The transverse-field Ising model on a polyhedron of 4 triangles and 12 quadrilaterals, at Γ = 1

With Pauli matrices on 16 sites, H = C − Γ Σ Xᵢ and C = Σ J ZᵢZⱼ over 30 bonds:
J = 1 on 1–12, 2–8, 3–4, 4–5, 4–16, 6–13, 7–8, 8–9, 10–13, 11–12, 12–15, 13–14
J = −1 on 1–2, 1–3, 2–3, 4–8, 4–12, 4–13, 5–6, 5–7, 6–7, 8–12, 8–13, 9–10, 9–11, 10–11, 12–13, 14–15, 14–16, 15–16
Bound the lowest energy E₀.

Bounds are rounded outwards (lower ones down, upper ones up), and the values g(b) are rounded down before they are summed. Errors come from the printed bounds.

C is least, −30, in 2 configurations, such as {4,8,12,13} down. So −30 − 16×1 = −46 ≤ E₀ ≤ −30. Give each site half of its bonds' energy, of size at most ½Σ|J|. Xᵢ anticommutes with that, so E₀ ≥ −12×√(1² + 1.5²) − 4×√(1² + 3²) ≥ −34.283.

No off-diagonal element is positive, so E₀ ≥ min Hψ/ψ over configurations, for any ψ > 0 (Barta). Take ψ = r^(C/2) with r = 0.674. If flipping site i raises C by 2bᵢ, then Hψ/ψ = Σ g(bᵢ) with g(b) = −b/2 − 0.674ᵇ, which is at least −3.094 at b = 6, −2.207 at 4, −1.807 at 3, −1.455 at 2, −1.174 at 1, −1 at 0, −0.984 at −1, −1.202 at −2, −1.767 at −3, −2.846 at −4, −7.667 at −6. The worst configuration at 9 of the 22 values of C:
C | configurations | down spins of the worst | Hψ/ψ
−30 | 2 | {4,8,12,13} | 4g(6) + 12g(3) ≥ −34.06
−24 | 32 | {1,4,8,12,13} | 3g(6) + g(4) + 9g(3) + 2g(1) + g(−3) ≥ −31.867
−22 | 24 | {1,2,4,8,12,13} | 2g(6) + 2g(4) + 9g(3) + 3g(−1) ≥ −29.817
−18 | 200 | {4,8,12} | 3g(4) + 9g(3) + 3g(1) + g(−6) ≥ −34.073
−12 | 896 | {4,5,8,12} | 2g(4) + 7g(3) + g(2) + 3g(1) + g(−1) + g(−3) + g(−6) ≥ −32.458
−10 | 2064 | {4,5,7,8,12} | g(4) + 7g(3) + 2g(2) + 2g(1) + 2g(−1) + g(−3) + g(−6) ≥ −31.516
−2 | 9312 | {4,5,7,8,9,11,12} | 5g(3) + 2g(2) + g(1) + g(0) + 4g(−1) + 2g(−3) + g(−6) ≥ −29.256
4 | 7680 | {2,4,5,7,8,9,11,12} | 2g(3) + 2g(2) + 3g(1) + 4g(−1) + g(−2) + 3g(−3) + g(−6) ≥ −28.152
18 | 6 | {2,6…10,13,14} | 8g(−1) + 4g(−3) + 4g(−4) ≥ −26.324
The other 13 values of C give at least −31.14, so Barta's bound is E₀ ≥ −34.073.

The eigenvector certifies −32.34460 ≤ E₀ ≤ −32.34459. It has mean X ≈ 0.29, and weight ≈ 0.69 on the 2 minima of C. Optimized Barta and Rayleigh bounds, with sizes counted after symmetry, and errors from that upper end relative to the 2.34459 that it gains below −30:
  log ψ ∝ C (1 parameter): −34.053 (73%) and −31.711 (27%)
  a weight per bond (3 parameters, 0.1 s): −32.863 (22%) and −32.005 (14%)
  + ZᵢZⱼ at distance 2 (6 parameters, 0.1 s): −32.631 (12%) and −32.256 (3.8%)
  + all ZᵢZⱼ (9 parameters, 0.1 s): −32.510 (7.1%) and −32.293 (2.2%)
  + any function of each bᵢ (14 parameters, 0.2 s): −32.394 (2.1%) and −32.3389 (0.24%)
Minimizing ⟨H⟩ subject only to ⟨O†O⟩ ≥ 0 needs no enumeration. It gives −32.614 (11%; 29 moments) with O spanned by 1 and single Paulis, −32.614 (11%; 71 moments) with bond ZZ too and −32.3498 (0.22%; 486 moments, 1 s) with all bond strings.

The two simple lower bounds at other fields, each retuned:
Γ | anticommutation ≥ | r | Barta ≥ | E₀ ≤
0.25 | −30.29 | 0.53 | −30.47 | −30.14
3 | −57.22 | 0.8381 | −55.36 | −51.51
10 | −163.11 | 0.9497 | −162.14 | −160.78